Bounds on ground-state properties from bounds on energies: MgBe⁻ at 3.15 Å (doublet), in 6-31G*

MgBe⁻, with its nuclei 3.15 Å apart along z. Its nuclei are fixed at these points, in Å:
Mg 0 0 −0.788
Be 0 0 2.362
We keep 5 electrons in 26 localized ROHF/6-31G* orbitals of the doublet, and freeze 12 core electrons. Filled in Hartree–Fock: 1 = s(Mg), 2 = s(Be). Half filled: 3 = πx(Mg–Be). Empty: 4 = py(Mg), 5 = pz(Mg), 6 = πx*(Mg–Be), 7 = py(Be), 8 = pz(Be). Outer (empty, and beyond the valence shells): 9–17 = s, px, py, pz, dxy, dyz, dz², dxz, dx²−y² on Mg; 18–26 = s, px, py, pz, dxy, dyz, dz², dxz, dx²−y² on Be.

H is the Hamiltonian in these orbitals, defined by its integrals rounded to doubles, and E₀ is its lowest doublet energy, in this finite basis and not the continuum. Energies are in millihartree, measured from the Hartree–Fock energy, rounded to −214.13068 hartree. Hartree–Fock means the solution that our iterations reach, which need not be the lowest. Bounds are proved, rounding errors included, and other numbers are only computed. The bounds are rounded outwards, and the windows between them come from the printed numbers. A solve can stop short of its optimum, usually by under 0.1 millihartree, so two solves of the same program can differ slightly.

A lower bound L comes from a semidefinite program that writes H − L as a sum of squares, plus terms that vanish at this electron number and spin. The P, Q and G conditions supply the squares O†O in which O is a sum of terms a_p a_q (P), of terms a†_p a†_q (Q), or of terms a†_p a_q and a constant (G). The T2′ condition supplies (C + u)†(C + u) + (C + v)(C + v)†, whose three-body parts cancel. Here C is a sum of cubic terms a†_p a_q a_r, and u and v are sums of single annihilators. We take the state with S_z = S, and use the terms of T2′ that change S_z by ½. The dual program minimizes the energy over one- and two-electron density matrices that give the vanishing terms a zero mean and no allowed square a negative one. No real state need have these relaxed density matrices.

An upper bound comes from a trial state, for which we try two or more choices of orbitals and starting point, suggested by a rough solve with T2′, and keep the most promising. Apart from the bound, we compute the state's second-order perturbation correction, from a random sample of its terms if there are too many to sum. After the rough solve, each solve starts near the trial state's density matrices or from an earlier solution, so a relaxed value that hardly affects the lower bound can stay too close to the trial state's.

A selected-CI trial state of about 67,000 determinants in localized orbitals gives E₀ ≤ −95.43, and second-order perturbation theory would lower its energy by 0.01. P, Q and G give E₀ ≥ −111.82, so the window between the bounds is 16.39 wide. Adding T2′ gives E₀ ≥ −97.34, a window of 1.91.

To bound the mean of an observable A, let E(λ) be the lowest doublet energy of H + λ(A − m), where m is the trial state's mean, rounded. Every lowest doublet of H has E(λ) ≤ E₀ + λ(⟨A⟩ − m), and E₀ ≤ U = −95.43. So a lower bound L on E(λ) gives ⟨A⟩ ≥ m − (U − L)/λ if λ > 0, and ⟨A⟩ ≤ m + (U − L)/|λ| if λ < 0.

If the window is W at λ = 0 and L falls by χλ²/2, the best |λ| is √(2W/χ), which bounds ⟨A⟩ to within √(2Wχ). We estimate χ as 2σ²/Δ, where σ² is the squared norm of (A − m)ψ and Δ is its mean excitation energy, both within the determinants of the trial state ψ. Each solve also gives the relaxed mean of A, and so that of H itself, which is L − λ(relaxed mean of A − m). At the best λ this equals U. So we raise |λ| if it lies below U, and lower |λ| if it lies above. For each sign we stop when it is near U, when the relaxed mean of A is nearly at the end of its range, or after four tries.

Observable 1 is the number of electrons in the outer orbitals. Its mean is 0.000 in Hartree–Fock and m = 0.053 in the trial state. The relaxed density matrices give 0.077 with P, Q and G, and 0.078 with T2′. Here σ² = 0.072 and Δ = 770, so χ ≈ 1.9×10⁻⁴.

With P, Q and G, W ≈ 16, so we start at |λ| = 410 and expect ±0.078.
λ | relaxed mean of A | E(λ) ≥ | ⟨A⟩ | relaxed mean of H − U
410 | 0.018 | −119.01 | ≥ m − 23.58/410 ≥ −0.005 | −9
630 | 0.011 | −127.66 | ≥ m − 32.23/630 ≥ 0.001 | −6
800 | 0.009 | −134.99 | ≥ m − 39.56/800 ≥ 0.003 | −4
930 | 0.007 | −140.85 | ≥ m − 45.42/930 ≥ 0.004 | −3
−410 | 3.540 | −657.98 | ≤ m + 562.55/410 ≤ 1.426 | 867
−45 | 0.108 | −113.58 | ≤ m + 18.15/45 ≤ 0.457 | −16
−120 | 0.235 | −121.56 | ≤ m + 26.13/120 ≤ 0.271 | −4
−150 | 0.361 | −128.69 | ≤ m + 33.26/150 ≤ 0.275 | 13
So 0.004 ≤ ⟨A⟩ ≤ 0.271.

With T2′, W ≈ 1.9, so we start at |λ| = 140 and expect ±0.027.
λ | relaxed mean of A | E(λ) ≥ | ⟨A⟩ | relaxed mean of H − U
140 | 0.034 | −98.05 | ≥ m − 2.62/140 ≥ 0.034 | 0.0
−140 | 0.307 | −112.85 | ≤ m + 17.42/140 ≤ 0.178 | 18.1
−38 | 0.115 | −98.91 | ≤ m + 3.48/38 ≤ 0.145 | −1.1
−54 | 0.133 | −100.05 | ≤ m + 4.62/54 ≤ 0.139 | −0.3
So 0.034 ≤ ⟨A⟩ ≤ 0.139.

Observable 2 is the net charge of Be, from intrinsic atomic orbitals (built on a minimal ANO-RCC basis, with the valence p shell on Mg and Be), with any outer orbital counted on its own atom. Its mean is −0.245 in Hartree–Fock and m = −0.291 in the trial state. The relaxed density matrices give −0.326 with P, Q and G, and −0.301 with T2′. Here σ² = 0.38 and Δ = 260, so χ ≈ 0.0029.

With P, Q and G, W ≈ 16, so we start at |λ| = 110 and expect ±0.30.
λ | relaxed mean of A | E(λ) ≥ | ⟨A⟩ | relaxed mean of H − U
110 | −0.811 | −142.92 | ≥ m − 47.49/110 ≥ −0.723 | 10
84 | −0.704 | −130.85 | ≥ m − 35.42/84 ≥ −0.713 | −1
−110 | 0.091 | −132.34 | ≤ m + 36.91/110 ≤ 0.045 | 5
−93 | 0.037 | −126.32 | ≤ m + 30.89/93 ≤ 0.042 | 0
So −0.713 ≤ ⟨A⟩ ≤ 0.042.

With T2′, W ≈ 1.9, so we start at |λ| = 36 and expect ±0.10.
λ | relaxed mean of A | E(λ) ≥ | ⟨A⟩ | relaxed mean of H − U
36 | −0.495 | −101.14 | ≥ m − 5.71/36 ≥ −0.450 | 1.6
25 | −0.434 | −99.23 | ≥ m − 3.80/25 ≥ −0.443 | −0.2
−36 | −0.132 | −100.10 | ≤ m + 4.67/36 ≤ −0.161 | 1.1
−28 | −0.166 | −98.96 | ≤ m + 3.53/28 ≤ −0.164 | 0.0
So −0.443 ≤ ⟨A⟩ ≤ −0.164.

Observable 3 is the occupation of πx*(Mg–Be). Its mean is 0.000 in Hartree–Fock and m = 0.080 in the trial state. The relaxed density matrices give 0.079 with P, Q and G, and 0.072 with T2′. Here σ² = 0.10 and Δ = 370, so χ ≈ 5.4×10⁻⁴.

With P, Q and G, W ≈ 16, so we start at |λ| = 240 and expect ±0.13.
λ | relaxed mean of A | E(λ) ≥ | ⟨A⟩ | relaxed mean of H − U
240 | 0.015 | −123.23 | ≥ m − 27.80/240 ≥ −0.036 | −12
510 | 0.007 | −142.12 | ≥ m − 46.69/510 ≥ −0.012 | −9
790 | 0.004 | −163.13 | ≥ m − 67.70/790 ≥ −0.006 | −8
1100 | 0.002 | −187.07 | ≥ m − 91.64/1100 ≥ −0.004 | −6
−240 | 1.800 | −326.27 | ≤ m + 230.84/240 ≤ 1.042 | 182
−60 | 0.454 | −117.74 | ≤ m + 22.31/60 ≤ 0.452 | 0
So −0.004 ≤ ⟨A⟩ ≤ 0.452. The lower end is no news, as A ≥ 0 in any state.

With T2′, W ≈ 1.9, so we start at |λ| = 84 and expect ±0.045.
λ | relaxed mean of A | E(λ) ≥ | ⟨A⟩ | relaxed mean of H − U
84 | 0.030 | −100.21 | ≥ m − 4.78/84 ≥ 0.023 | −0.6
100 | 0.027 | −101.03 | ≥ m − 5.60/100 ≥ 0.024 | −0.3
−84 | 0.855 | −117.80 | ≤ m + 22.37/84 ≤ 0.347 | 42.7
−15 | 0.097 | −97.36 | ≤ m + 1.93/15 ≤ 0.209 | −1.7
−30 | 0.141 | −97.88 | ≤ m + 2.45/30 ≤ 0.162 | −0.6
−37 | 0.172 | −98.38 | ≤ m + 2.95/37 ≤ 0.160 | 0.5
So 0.024 ≤ ⟨A⟩ ≤ 0.160.

Observable 4 is the probability n↑n↓ that pz(Mg) holds two electrons. Its mean is 0.000 in Hartree–Fock and m = 0.015 in the trial state. The relaxed density matrices give 0.021 with P, Q and G, and 0.016 with T2′. Here σ² = 0.015 and Δ = 450, so χ ≈ 6.7×10⁻⁵.

With P, Q and G, W ≈ 16, so we start at |λ| = 690 and expect ±0.046.
λ | relaxed mean of A | E(λ) ≥ | ⟨A⟩ | relaxed mean of H − U
690 | 0.001 | −119.14 | ≥ m − 23.71/690 ≥ −0.020 | −14
−690 | 0.942 | −519.49 | ≤ m + 424.06/690 ≤ 0.630 | 216
−160 | 0.134 | −119.43 | ≤ m + 24.00/160 ≤ 0.165 | −5
−210 | 0.291 | −128.54 | ≤ m + 33.11/210 ≤ 0.173 | 25
−170 | 0.152 | −120.69 | ≤ m + 25.26/170 ≤ 0.164 | −2
So −0.020 ≤ ⟨A⟩ ≤ 0.164. The lower end is no news, as A ≥ 0 in any state.

With T2′, W ≈ 1.9, so we start at |λ| = 240 and expect ±0.016.
λ | relaxed mean of A | E(λ) ≥ | ⟨A⟩ | relaxed mean of H − U
240 | 0.0043 | −98.96 | ≥ m − 3.53/240 ≥ 0.000 | −1.0
350 | 0.0027 | −100.23 | ≥ m − 4.80/350 ≥ 0.001 | −0.5
410 | 0.0023 | −100.97 | ≥ m − 5.54/410 ≥ 0.001 | −0.3
−240 | 0.6700 | −123.95 | ≤ m + 28.52/240 ≤ 0.134 | 128.7
−24 | 0.020 | −97.37 | ≤ m + 1.94/24 ≤ 0.096 | −1.8
−64 | 0.029 | −97.73 | ≤ m + 2.30/64 ≤ 0.051 | −1.4
−87 | 0.038 | −98.14 | ≤ m + 2.71/87 ≤ 0.047 | −0.7
So 0.001 ≤ ⟨A⟩ ≤ 0.047.

Observable 5 is the number of electrons in the orbitals that Hartree–Fock leaves empty. Its mean is 0.000 in Hartree–Fock and m = 0.397 in the trial state. The relaxed density matrices give 0.987 with P, Q and G, and 0.935 with T2′. Here σ² = 0.69 and Δ = 470, so χ ≈ 0.0029.

With P, Q and G, W ≈ 16, so we start at |λ| = 110 and expect ±0.30.
λ | relaxed mean of A | E(λ) ≥ | ⟨A⟩ | relaxed mean of H − U
110 | 0.197 | −116.75 | ≥ m − 21.32/110 ≥ 0.203 | 1
−110 | 2.619 | −261.61 | ≤ m + 166.18/110 ≤ 1.908 | 78
−41 | 1.526 | −151.62 | ≤ m + 56.19/41 ≤ 1.768 | −10
−57 | 1.672 | −170.77 | ≤ m + 75.34/57 ≤ 1.719 | −3
So 0.203 ≤ ⟨A⟩ ≤ 1.719.

With T2′, W ≈ 1.9, so we start at |λ| = 36 and expect ±0.10.
λ | relaxed mean of A | E(λ) ≥ | ⟨A⟩ | relaxed mean of H − U
36 | 0.291 | −98.09 | ≥ m − 2.66/36 ≥ 0.323 | 1.2
28 | 0.312 | −97.32 | ≥ m − 1.89/28 ≥ 0.329 | 0.5
25 | 0.321 | −97.08 | ≥ m − 1.65/25 ≥ 0.331 | 0.2
−36 | 1.453 | −131.58 | ≤ m + 36.15/36 ≤ 1.402 | 1.9
−25 | 1.395 | −120.30 | ≤ m + 24.87/25 ≤ 1.392 | 0.1
So 0.331 ≤ ⟨A⟩ ≤ 1.392.